The occupation of 4b₁ in F₂SiO from energy bounds alone

F₂SiO is planar (yz), with Si–O in that order along the twofold axis z. It has Si–F = 1.59 Å, Si–O = 1.52 Å and ∠FSiO = 128°. Ĥ is the Coulomb Hamiltonian of 24 electrons (16 more are frozen) in 14 orbitals: 6a₁² 3b₂² 7a₁² 8a₁² 4b₂² 9a₁² 2b₁² 1a₂² 5b₂² 10a₁² 6b₂² 3b₁² of Hartree–Fock (RHF) in cc-pVDZ, and the lowest 2 of the 4 virtual combinations closest to the STO-3G space. Its rounded integrals define a finite-basis problem, not the continuum one. Energies are in mEh, with totals counted from E(RHF) = −562.768 Eh. The Fock levels are 6a₁ −1672 (87% on F), 3b₂ −1649 (92% on F), 7a₁ −1284 (80% on O), 8a₁ −834 (79% on F), 4b₂ −765 (87% on F), 9a₁ −744 (93% on F), 2b₁ −740 (89% on F), 1a₂ −710 (100% on F), 5b₂ −695 (99% on F), 10a₁ −569 (79% on O), 6b₂ −494 (89% on O), 3b₁ −490 (83% on O), 4b₁ 181 (76% on Si) and 11a₁ 211 (62% on Si). Percentages are uncertified weights of orbitals on sets of like atoms and, below, of vectors in excitations i → a of the RHF determinant (only the largest are listed).

ψ is the lowest of 861 ¹A₁ states (in C₂v), and A is the occupation of 4b₁, the number of electrons in that orbital. Operators are projected on these states. Enclose ⟨A⟩ in ψ from the concavity of the lowest energy of Ĥ + λA, using a sharp floor under the second level and these trial states, found anew at each λ in fixed orbitals: Ritz vectors in the Hartree–Fock determinant's Krylov spaces. Bounds are rounded outwards. Widths are taken from the printed bounds; other table entries, intermediate steps and diagnostics use unrounded values.

As exceptions, the worked example's bounds on ⟨A⟩, its δ, each λ* and ratios quoted in the text come from the printed numbers. The Ritz bound U is rounded up, and Temple's L down.

The RHF value is 0. A's spectrum lies between A₋ = 0 and A₊ = 2. With ψ as a trial state, the lowest ¹A₁ level of Ĥ + λA obeys E₀(λ) ≤ E₀(0) + λ⟨A⟩. So ⟨A⟩ is enclosed by a Ritz bound U ≥ E₀(0) and Temple's L = E − σ²/(β − E) ≤ E₀(±λ), where E and σ are a trial state's mean energy and spread. β is the second level (at λ = 0, 68% 3b₁ → 4b₁) rounded down, and is proved by an untimed Cholesky factorization after lifting the lowest state. λ is in mEh.

Krylov 6 (6 functions) has U = −34.876. At λ = 200, L = −29.9736 − 13.094²/(420 + 29.9736) ≈ −30.355, so ⟨A⟩ ≥ (−30.355 + 34.876)/200 ≈ 0.022. At λ = −100, L = −38.7007 − 24.953²/(228 + 38.7007) ≈ −41.036, so ⟨A⟩ ≤ (−34.876 + 41.036)/100 ≈ 0.062.
λ | E | σ | β | L | ⟨A⟩
−500 | −155.624 | 253 | −199 | none | –
−200 | −44.508 | 37.2 | 128 | −52.543 | ≤ 0.089
−100 | −38.701 | 25.0 | 228 | −41.036 | ≤ 0.062
−50 | −36.617 | 21.3 | 275 | −38.075 | ≤ 0.064
−20 | −35.538 | 19.6 | 301 | −36.681 | ≤ 0.091
0 | −34.877 | 18.6 | 318 | −35.861 | –
50 | −33.393 | 16.6 | 355 | −34.106 | ≥ 0.015
100 | −32.107 | 15.1 | 384 | −32.657 | ≥ 0.022
200 | −29.974 | 13.1 | 420 | −30.355 | ≥ 0.022
500 | −25.651 | 11.1 | 452 | −25.909 | ≥ 0.017
1000 | −21.609 | 12.2 | 467 | −21.914 | ≥ 0.012

Summed over excited states, the uncertified curvature −E₀″(0) is χ = 2×0.0779²/353 (68% 3b₁ → 4b₁) + 2×0.0658²/530 (66% 10a₁ → 11a₁) + 2×0.0800²/1033 (31% 10a₁ 3b₁ → 4b₁ 11a₁) + 2×0.0847²/1119 (18% 10a₁ 3b₁ → 4b₁ 11a₁) + … ≈ 0.000123. If the uncertainty δ = U − L(0) = 0.985 and χ stayed constant, ±λ would give a width of 2δ/λ + χλ, which is least, 0.031, at λ* = √(1.970/0.000123) ≈ 130. Of the actual 0.040, rounding aside, about 48% comes from the errors of L, 43% from curvature and the rest from the error of U. Upper bounds E cannot replace L: doing so at λ = ±20 would claim [0.03103, 0.03307], and miss the true 0.03392.

For each trial space, trying round λ in a range set by λ*, the excitation gap and A's spread, and with the width in units of 0.0339, the distance from RHF's 0 to the uncertified true 0.0339:
trial | dimension | ms each | δ | λ* | best λ tried | lower | upper | width
RHF | 1 | <0.1 | 160 | 1600 | 2000, −200 | A₋ | A₊ | 59
Krylov 2 | 2 | 2 | 33 | 730 | 2000, −200 | A₋ | 0.51 | 15
Krylov 4 | 4 | 4 | 5.1 | 290 | 500, −100 | 0.01 | 0.14 | 3.8
Krylov 6 | 6 | 6 | 0.98 | 130 | 200, −100 | 0.022 | 0.062 | 1.2
Krylov 8 | 8 | 8 | 0.18 | 54 | ±50 | 0.028 | 0.044 | 0.47
Krylov 12 | 12 | 12 | 0.0075 | 11 | ±10 | 0.0326 | 0.0355 | 0.086
Krylov 16 | 16 | 17 | 0.00017 | 1.7 | ±2 | 0.03371 | 0.03413 | 0.012

From Krylov 6 to Krylov 16, δ shrinks 5800-fold and the width 95-fold. The largest changes of occupation from RHF are 8a₁ −0.004, 10a₁ −0.015, 3b₁ −0.028, 4b₁ +0.034 and 11a₁ +0.025 (uncertified).

Varying Si–F, with new orbitals but λ kept near its best value above, Krylov 16 gives:
Si–F | RHF value | β − U | δ | λ | lower | upper
1.40 Å | 0 | 387 | 0.00010 | ±2 | 0.02796 | 0.02826
1.59 Å | 0 | 353 | 0.00017 | ±2 | 0.03371 | 0.03413
1.90 Å | 0 | 304 | 0.00022 | ±2 | 0.04234 | 0.04293
2.10 Å | 0 | 234 | 0.00042 | ±2 | 0.04665 | 0.04748
2.50 Å | 0 | 97 | 0.019 | ±10 | 0.0475 | 0.0540

So ⟨A⟩ rises at each step from 1.40 Å to 2.50 Å.